The magnetization curve of a spin-(1, ½, ½) Heisenberg strip with three sites, one square and three pentagons per cell

Each cell n ∈ ℤ has spins aₙ, bₙ and cₙ of lengths 1, ½ and ½ (ħ = 1), and

H = H₀ − h Sᶻ_total, with H₀ = Σₙ [aₙ·bₙ + bₙ·cₙ₊₁ + aₙ·cₙ + cₙ·aₙ₊₁ + cₙ·aₙ₊₂].

Bound M, the ground state's Sᶻ per cell, for h ≥ 0.

Bounds on energies, M and h are rounded outwards (lower ones down, upper ones up). Widths come from the printed bounds.

Let e(h) be the ground-state energy per cell. At h = 2.8, the translates of

K = a₂·b₂ + b₁·c₂ + a₂·c₂ + c₂·a₃ + c₁·a₃ − 1.25 aᶻ₂ − 1.55 aᶻ₃ − 0.75 bᶻ₁ − 2.05 bᶻ₂ − 1.25 cᶻ₁ − 1.55 cᶻ₂

add up to H. The lowest sectors of K begin at −3.925 for total Sᶻ = 0 (36 states), −4.767 for 1 (30), −5.0885 for 2 (17) and −4.987 for 3 (6). So e(2.8) ≥ −5.089.

Below, L ≤ e comes in the same way from clusters of up to eight spins, with the best added operator that cancels between translates. These are separate certificates, which are not printed, and L(2.8) = −4.627 improves on the bound from K. A matrix-product state with ⟨H₀⟩ ≤ ε and magnetization m (both rounded safely) gives e ≤ U = ε − hm, rounded up. Reversing all spins shows that M ≥ 0 for h > 0. A ground state at h is a trial state at h′, so (h′ − h)M ≤ U(h) − L(h′), and the best h′ on each side gives the last column. A cluster certificate proves M = 2 for h > 5.001.

h | ε | m | U | L | proved M
0 | −2.6275 | 0 | −2.6275 | −2.727 | within ±0.33
0.4 | −2.6275 | 0 | −2.6275 | −2.756 | 0 to 0.67
0.8 | −2.4433 | 0.3025 | −2.6853 | −2.894 | 0 to 0.98
1.2 | −1.785 | 1 | −2.985 | −3.195 | 0.28 to 1.03
1.6 | −1.785 | 1 | −3.385 | −3.538 | 0.61 to 1.04
2 | −1.785 | 1 | −3.785 | −3.895 | 0.74 to 1.06
2.4 | −1.785 | 1 | −4.185 | −4.253 | 0.82 to 1.10
2.8 | −1.785 | 1 | −4.585 | −4.627 | 0.87 to 1.19
3.2 | −1.2905 | 1.1604 | −5.0037 | −5.059 | 0.94 to 1.40
3.6 | −0.7173 | 1.3293 | −5.5027 | −5.577 | 1.10 to 1.55
4 | −0.1229 | 1.4858 | −6.0661 | −6.12 | 1.25 to 1.69
4.4 | 0.5104 | 1.6366 | −6.6906 | −6.75001 | 1.42 to 1.82
4.8 | 1.2636 | 1.8 | −7.3764 | −7.417 | 1.57 to 1.94
5.2 | 2.25 | 2 | −8.15 | −8.15 | 2

The trial states stay at m ≈ 0 from h = 0 to 0.4, but with U − L up to 0.1285 there, M is held only loosely. The trial state at h = 0 has, averaged over n, ⟨aₙ·bₙ⟩ = −0.939, ⟨bₙ·cₙ₊₁⟩ = 0.013, ⟨aₙ·cₙ⟩ = −0.478, ⟨cₙ·aₙ₊₁⟩ = −0.685 and ⟨cₙ·aₙ₊₂⟩ = −0.538.

The trial states stay at m ≈ 1 (1/2 of saturation) from h = 1.2 to 2.8, but with U − L up to 0.21 there, M is held only loosely. The trial state at h = 1.2 has, averaged over n, ⟨aᶻₙ⟩ = 0.866, ⟨bᶻₙ⟩ = 0.465, ⟨cᶻₙ⟩ = −0.331, ⟨aₙ·bₙ⟩ = 0.374, ⟨bₙ·cₙ₊₁⟩ = −0.337, ⟨aₙ·cₙ⟩ = −0.590, ⟨cₙ·aₙ₊₁⟩ = −0.629 and ⟨cₙ·aₙ₊₂⟩ = −0.604.

At h = 2, the rows 0.8 and 2.8 give (−2.894 + 3.785)/1.2 ≤ M ≤ (−3.785 + 4.627)/0.8. That interval depends on the cluster (a run of sites in the order a₁, b₁, c₁, a₂, …) as follows. The row b₁…a₃ beats the −5.089 of K on the same cluster, because K has only simple weights and no other added operator.

best of up to three clusters of each length, by the sum of both L | L(0.8) | L(2.8) | M(2) | width, as a part of saturation | time
b₁…a₃ | −3.231 | −4.936 | 0.46 to 1.44 | 49% | 0.1 s
c₁…c₃ | −2.993 | −4.64 | 0.66 to 1.07 | 21% | 0.4 s
first table (up to 8 spins) | −2.894 | −4.627 | 0.74 to 1.06 | 16% | 3 s

The rounded table can't prove an exactly flat plateau, but it limits how wide one can be. A state of magnetization M has ⟨H₀⟩ ≥ L + hM for every row of the first table. To be a ground state it must lie at or below every trial energy, which is possible only between the fields listed here for chosen values of M.

M | ⟨H₀⟩ ≥ | lowest h | highest h
0 | −2.727 | 0 | (−2.4433 + 2.727)/0.3025 ≤ 0.94
1 | −1.827 | (−1.827 + 2.4433)/(1 − 0.3025) ≥ 0.88 | (−1.2905 + 1.827)/(1.1604 − 1) ≤ 3.35